Error bounds on the dipole moment μ_y of formyl fluoride

Formyl fluoride, CHFO, has the SMILES FC=O, whose order numbers its heavy atoms. It is held planar, with these (y, z) in Å: F1 (−0.53, −1.15), C2 (0.02, 0.08), O3 (−0.61, 1.08), H on C2 (1.12, −0.01). Ĥ is the Coulomb Hamiltonian of 14 electrons (10 more are frozen) in 10 orbitals: 6a′² 7a′² 8a′² 1a″² 9a′² 2a″² 10a′² of Hartree–Fock (RHF) in cc-pVDZ, and the lowest 3 of the 4 virtual combinations closest to the STO-3G space. Its rounded integrals define a finite-basis problem, not the continuum one. Energies are in mEh, with totals counted from E(RHF) = −212.762 Eh. The Fock levels are 6a′ −906 (39% on F1), 7a′ −785 (46% on F1), 8a′ −724 (59% on O3), 1a″ −721 (78% on F1), 9a′ −632 (56% on F1), 2a″ −551 (62% on O3), 10a′ −506 (75% on O3), 3a″ 222 (63% on C2), 11a′ 475 (54% on C2) and 12a′ 590 (52% on C2). Percentages are uncertified weights of orbitals on atoms and, below, of vectors in excitations i → a of the RHF determinant (only the largest are listed).

ψ is the lowest of 2528 ¹A′ states (in Cs), and A is the dipole moment μ_y, Σqy over all charges q, about the centre of nuclear charge (in D). Operators are projected on these states. Enclose ⟨A⟩ in ψ from the means E, a and standard deviations σ, Δ of Ĥ, A in trial states φ: configuration interaction truncated by excitation rank. A sharp floor under the second level may be used. Bounds are rounded outwards. Widths are taken from the printed bounds; other table entries, intermediate steps and diagnostics use unrounded values.

As an exception, ratios quoted in the text come from the printed numbers. Bounds on sin θ and the margin after ± are rounded up, and the worst-case cos θ down.

The one-electron matrix of A has the rounded eigenvalues −7.58, −3.27, −1.78, −0.83, 0.64, 0.72, 0.82, 1.21, 1.25, 2.12, and the frozen electrons add 2.55. Filling the unrounded ones from either end with 7 pairs gives A₋ = −20 ≤ A ≤ A₊ = 14.5. Shell by shell, RHF gives 2.548 (frozen electrons) − 2×1.341 (6a′) − 2×0.933 (7a′) + 2×1.204 (8a′) + 2×0.541 (1a″) − 2×0.207 (9a′) + 2×0.527 (2a″) + 2×0.070 (10a′) ≈ 2.27. The determinant's Δ² = 2×1.41² (10a′ → 12a′) + 2×1.16² (7a′ → 11a′) + 2×1.10² (2a″ → 3a″) + 2×0.963² (9a′ → 12a′) + 2×0.878² (9a′ → 11a′) + 2×0.857² (1a″ → 3a″) + … ≈ 4.22², and its σ² = 355² is 15% 2a″² → 3a″², 9.4% 2a″ 10a′ → 3a″ 12a′ and 7.0% 6a′ 7a′ → 11a′ 12a′. The second ¹A′ level (63% 2a″ → 3a″), rounded down, is β = 355. A verified Cholesky factorization of Ĥ − β plus a rank-one term proves that only ψ lies below it (this step needs the whole matrix, and is not timed below).

Write ψ = φ cos θ + χ sin θ, with χ ⊥ φ. Any admixture of levels above β adds to the spread of φ's energy, so (Temple, Eckart) tan θ ≤ σ/(β − E), which for CISD is 116.4/(355 + 75.8): at worst, sin θ = 0.261 and cos θ = 0.9653. If B ⪰ 0 has mean b in φ, Cauchy–Schwarz gives ⟨B⟩ ≥ ⟨ψ|B|φ⟩²/b ≥ (b cos θ − Δ sin θ)²/b for a positive bracket (Weinhold). Here a = 1.92 and Δ = 3.895. For B = A + 20 the bracket is 21.92×0.9653 − 3.895×0.261 = 20.14, so ⟨A⟩ ≥ −20 + 20.14²/21.92 ≈ −1.5. For B = 14.5 − A the bracket is 12.58×0.9653 − 3.895×0.261 = 11.13, so ⟨A⟩ ≤ 14.5 − 11.13²/12.58 ≈ 4.7. Without Δ, the bound a ± (A₊ − A₋) sin θ = 1.92 ± 9.00 is 2.9 times as wide.

The same steps for each trial state, with the milliseconds taken to find it, give:
φ | dimension | ms | E | σ | a | Δ | sin θ ≤ | lower | upper
RHF | 1 | <0.1 | 0.0 | 355 | 2.27 | 4.22 | 0.707 | −12.7 | 11.9
CISD | 136 | 4 | −75.8 | 116 | 1.92 | 3.89 | 0.261 | −1.5 | 4.7
CISDT | 604 | 26 | −78.9 | 74.4 | 1.93 | 3.87 | 0.170 | 0.0 | 3.6
CISDTQ | 1528 | 400 | −80.6 | 16.3 | 1.91 | 3.85 | 0.0375 | 1.59 | 2.22
CISDTQ5 | 2268 | 1300 | −80.7 | 5.67 | 1.91 | 3.85 | 0.0131 | 1.81 | 2.02

The RHF value, 2.272, is first excluded by CISDTQ, and CISDTQ5 proves that correlation in this space lowers ⟨A⟩ by 0.25 to 0.47 D. ⟨A⟩ is positive, as CISDTQ is the first to prove. The width at CISDTQ5 is 59% of 0.358, the distance from RHF's 2.272 to the uncertified true 1.914.

Diagonalization (uncertified) gives E₀ = −80.67 and ⟨A⟩ = 1.914, and locates the slack. For some of the trial states, the table compares the bound on sin θ that an exact E₀ would allow with the true value, and then shows what the error χ is made of and how much it changes ⟨A⟩:
φ | E − E₀ | Eckart's √((E − E₀)/(β − E₀)) | true sin θ | χ | unsigned cosine of χ and (A − a)φ | linear term, sin 2θ ⟨χ, Aφ⟩ | ⟨A⟩ − a
CISD | 4.9 | 0.11 | 0.047 | 60% triples | 0.0056 | −0.0020 | −0.0074
CISDT | 1.8 | 0.065 | 0.026 | 91% quadruples | 0.058 | −0.011 | −0.013
CISDTQ | 0.060 | 0.012 | 0.0038 | 86% 5-fold excitations | 0.0013 | −3.9×10⁻⁵ | −0.00011
CISDTQ5 | 0.0068 | 0.0040 | 0.0012 | 98% 6-fold excitations | 0.0045 | −4.2×10⁻⁵ | −4.9×10⁻⁵

At CISDT, the bound on sin θ is 6.5 times the truth: it allows for an error only 436 above E₀, while the root-mean-square excitation is 2900. For CISDT, (A − a)φ is 94% singles and χ mainly quadruples, and taking the two as parallel overstates the linear term 17-fold.

With CISDTQ5's sin θ ≤ 0.0131, other observables are bounded too:
observable | range | RHF | a | Δ | lower | upper
quadrupole moment Θ_xx, ½Σq(3x² − r²) over all charges q, about the centre of nuclear charge (in ea₀²) | [−11.1, 9.9] | 1.42 | 1.23 | 3.05 | 1.14 | 1.32
inverse-distance sum at C2, Σ1/r over the active electrons, with r measured from the C2 nucleus (in a₀⁻¹) | [5.82, 9.26] | 6.924 | 6.974 | 0.539 | 6.960 | 6.989

Varying C2–O3 (moving its two sides rigidly), with new orbitals, CISDTQ5 gives:
C2–O3 | β − E | σ | sin θ ≤ | range | a | Δ | lower | upper
1.00 Å | 537 | 4.79 | 0.00892 | [−19.9, 13.9] | 1.51 | 3.83 | 1.44 | 1.59
1.18 Å | 436 | 5.67 | 0.0131 | [−20, 14.5] | 1.91 | 3.85 | 1.81 | 2.02
1.40 Å | 319 | 6.41 | 0.0201 | [−17.6, 15.8] | 2.30 | 3.72 | 2.14 | 2.46
1.60 Å | 220 | 9.00 | 0.0410 | [−14.7, 17.9] | 2.60 | 3.30 | 2.29 | 2.89
1.90 Å | 112 | 9.97 | 0.0883 | [−16.1, 20.4] | 2.5 | 3.18 | 1.8 | 3.2

So ⟨A⟩ rises at each step up to 1.40 Å.